Order of two Bloch levels at Γ in a hexagonal lattice with space group P6/mmm

A particle in the infinite continuum has H = −∇² + V, with

V = 0.2 C₁ + 0.1 C₂ − 0.1 C₃
C₁ = cos z
C₂ = cos x + cos y + cos(x − y)
C₃ = [cos x + cos y + cos(x − y)] cos z

The coordinates are the phases bᵢ·r of the cell's reciprocal basis, so ∇² = ∂x² + ∂x∂y + ∂y² + 0.25∂z², with energies in units of ħ²b₁²/2m. Reciprocal vectors G = (h, j, l) have integer entries, and |G|² = h² + hj + j² + 0.25l².

At Bloch vector k = (0, 0, 0), sector A is odd under (x, y, z) → (−y, −x, z), (y, x, z) and (y, x, −z). Sector B is even under (−x + y, y, z), and odd under (−x, −x + y, z) and (−x, −x + y, −z). Bound their lowest levels, E_A and E_B, and Δ = E_B − E_A.

Bounds are rounded outwards (lower ones down, upper ones up). Percentages, and bounds on Δ for this V, come from the printed numbers.

Term by term V ≥ −(0.2×1 + 0.1×3 + 0.1×3) = −0.8, and subdividing the cell proves V ≥ v = −0.501.

Sector A has symmetrized waves of kinetic energy 1, 1.25, 2, …, of which nine are needed.

function | kinetic energy t | mean square
f₁ = cos x − cos y | 1 | 1
f₂ = cos x cos z − cos y cos z | 1.25 | 1/2
f₃ = cos x cos 2z − cos y cos 2z | 2 | 1/2
f₄ = cos(2x − y) − cos(x − 2y) | 3 | 1
f₅ = cos(2x − y) cos z − cos(x − 2y) cos z | 3.25 | 1/2
f₆ = cos 2x − cos 2y | 4 | 1
f₇ = cos(2x − y) cos 2z − cos(x − 2y) cos 2z | 4 | 1/2
f₈ = cos 2x cos z − cos 2y cos z | 4.25 | 1/2
f₉ = cos 2x cos 2z − cos 2y cos 2z | 5 | 1/2

C₁f₁ = f₂
C₂f₁ = −(1/2) f₁ + (1/2) f₄ + (1/2) f₆
C₃f₁ = −(1/2) f₂ + (1/2) f₅ + (1/2) f₈
Vf₁ = −0.05 f₁ + 0.25 f₂ + 0.05 f₄ − 0.05 f₅ + 0.05 f₆ − 0.05 f₈
C₁f₂ = (1/2) f₁ + (1/2) f₃
C₂f₂ = −(1/2) f₂ + (1/2) f₅ + (1/2) f₈
C₃f₂ = −(1/4) f₁ − (1/4) f₃ + (1/4) f₄ + (1/4) f₆ + (1/4) f₇ + (1/4) f₉
Vf₂ = 0.125 f₁ − 0.05 f₂ + 0.125 f₃ − 0.025 f₄ + 0.05 f₅ − 0.025 f₆ − 0.025 f₇ + 0.05 f₈ − 0.025 f₉

So f₁ has energy θ = 1 − 0.05 = 0.95, and squared couplings (after normalization) w₂ = 0.25²/2 = 0.03125, w₄ = 0.05² = 0.0025, w₅ = 0.05²/2 = 0.00125, w₆ = 0.05² = 0.0025 and w₈ = 0.05²/2 = 0.00125. Orthogonal to f₁ and f₂, H ≥ t + v ≥ 2 − 0.501 = 1.499. So E = 0.846 is a lower bound if the Schur complement of H − E on f₁ and f₂ is nonnegative. Each other function lowers that by at most the product of its couplings over t + v − E, which leaves [[a, b], [b, c]], with
a = 0.104 − 0.0025/1.653 − 0.00125/1.903 − 0.0025/2.653 − 0.00125/2.903 ≥ 0.1004
c = 0.177 − 0.0078125/0.653 − 0.000625/1.653 − 0.00125/1.903 − 0.0009375/2.653 − 0.00125/2.903 − 0.0003125/3.653 ≥ 0.1631
|b| = |0.125 + 0.00125/1.653 + 0.00125/1.903 + 0.00125/2.653 + 0.00125/2.903| ≤ 0.1274
As a > 0 and ac ≥ b², E_A ≥ 0.846. From above, f₁ + u f₂ has energy (0.95 + 0.25 u + 0.6 u²)/(1 + 0.5 u²), and u = −0.73 gives E_A ≤ 0.859.

Sector B starts at t = 1, 1.25, 2, …, of which six are needed.

function | t | mean square
g₁ = sin x − sin y − sin(x − y) | 1 | 3/2
g₂ = [sin x − sin y − sin(x − y)] cos z | 1.25 | 3/4
g₃ = [sin x − sin y − sin(x − y)] cos 2z | 2 | 3/4
g₄ = sin 2x − sin 2y − sin(2x − 2y) | 4 | 3/2
g₅ = [sin 2x − sin 2y − sin(2x − 2y)] cos z | 4.25 | 3/4
g₆ = [sin 2x − sin 2y − sin(2x − 2y)] cos 2z | 5 | 3/4

C₁g₁ = g₂
C₂g₁ = −g₁ + (1/2) g₄
C₃g₁ = −g₂ + (1/2) g₅
Vg₁ = −0.1 g₁ + 0.3 g₂ + 0.05 g₄ − 0.05 g₅
C₁g₂ = (1/2) g₁ + (1/2) g₃
C₂g₂ = −g₂ + (1/2) g₅
C₃g₂ = −(1/2) g₁ − (1/2) g₃ + (1/4) g₄ + (1/4) g₆
Vg₂ = 0.15 g₁ − 0.1 g₂ + 0.15 g₃ − 0.025 g₄ + 0.05 g₅ − 0.025 g₆

Here θ = 1 − 0.1 = 0.9, and w₂ = 0.3²/2 = 0.045, w₄ = 0.05² = 0.0025 and w₅ = 0.05²/2 = 0.00125. Keeping g₁ and g₂, with E = 0.768 below 2 − 0.501:
a = 0.132 − 0.0025/2.731 − 0.00125/2.981 ≥ 0.1306
c = 0.191 − 0.01125/0.731 − 0.000625/2.731 − 0.00125/2.981 − 0.0003125/3.731 ≥ 0.1748
|b| = |0.15 + 0.00125/2.731 + 0.00125/2.981| ≤ 0.1509
As a > 0 and ac ≥ b², E_B ≥ 0.768. From above, g₁ + u g₂ has energy (0.9 + 0.3 u + 0.575 u²)/(1 + 0.5 u²), and u = −0.81 gives E_B ≤ 0.779.

So far −0.091 ≤ Δ ≤ −0.067, which already puts B lower. Now let P project on a sector's n functions of least kinetic energy, listed above or not. Ritz's upper bound ignores the rest. Schur's lower bound keeps the couplings to them, but lowers V to −0.501 among them. Aronszajn's lowers W = V + 0.501 ≥ 0 to WP(PWP)⁻¹PW, and also bounds the second level, which Temple's inequality needs.

sector | n | Ritz (upper) | Schur | Aronszajn | Temple | (upper − best lower)/splitting | time
A | 1 | 0.95 | 0.64 | 0.69 | 0.62 | 331% | 5 ms
A | 3 | 0.8554 | 0.8488 | 0.8490 | 0.8214 | 8.1% | 4 ms
A | 8 | 0.8510 | 0.8498 | 0.8498 | 0.8429 | 1.5% | 5 ms
A | 21 | 0.8499790 | 0.8499777 | 0.8499777 | 0.8499582 | 0.0017% | 6 ms
B | 1 | 0.90 | 0.59 | 0.66 | 0.64 | 305% | 5 ms
B | 3 | 0.7738 | 0.7711 | 0.7711 | 0.7580 | 3.4% | 5 ms
B | 8 | 0.7713922 | 0.7713882 | 0.7713883 | 0.7713433 | 0.0050% | 5 ms
B | 19 | 0.77138854 | 0.77138853 | 0.77138853 | 0.77138848 | 1.3×10⁻⁵% | 6 ms

Hence −0.07859047 ≤ Δ ≤ −0.07858916, and B is lower. Among all the levels at this k (uncertified), E_A is shared by bands 5 and 6 and E_B is band 4.

First-order perturbation theory gives Δ = −0.05. Second order gives 0.95 − 0.03125/0.25 − 0.0025/2 − 0.00125/2.25 − 0.0025/3 − 0.00125/3.25 ≈ 0.822 for A, which is provably too low, by about 36% of |Δ|. For B it gives 0.9 − 0.045/0.25 − 0.0025/3 − 0.00125/3.25 ≈ 0.719, which is provably too low, by about 67% of |Δ|.

With λV in place of V, the two unrounded second-order sums predict Δ ≈ −0.05 λ − 0.05319 λ².

λ | predicted | certified Δ
−1 | −0.00319 | [0.0187, 0.0188]
0.25 | −0.0158 | [−0.0156, −0.0155]
0.5 | −0.0383 | [−0.0355, −0.0354]
1 | −0.103 | [−0.0786, −0.0785]
2 | −0.313 | [−0.163, −0.162]
4 | −1.05 | [−0.318, −0.317]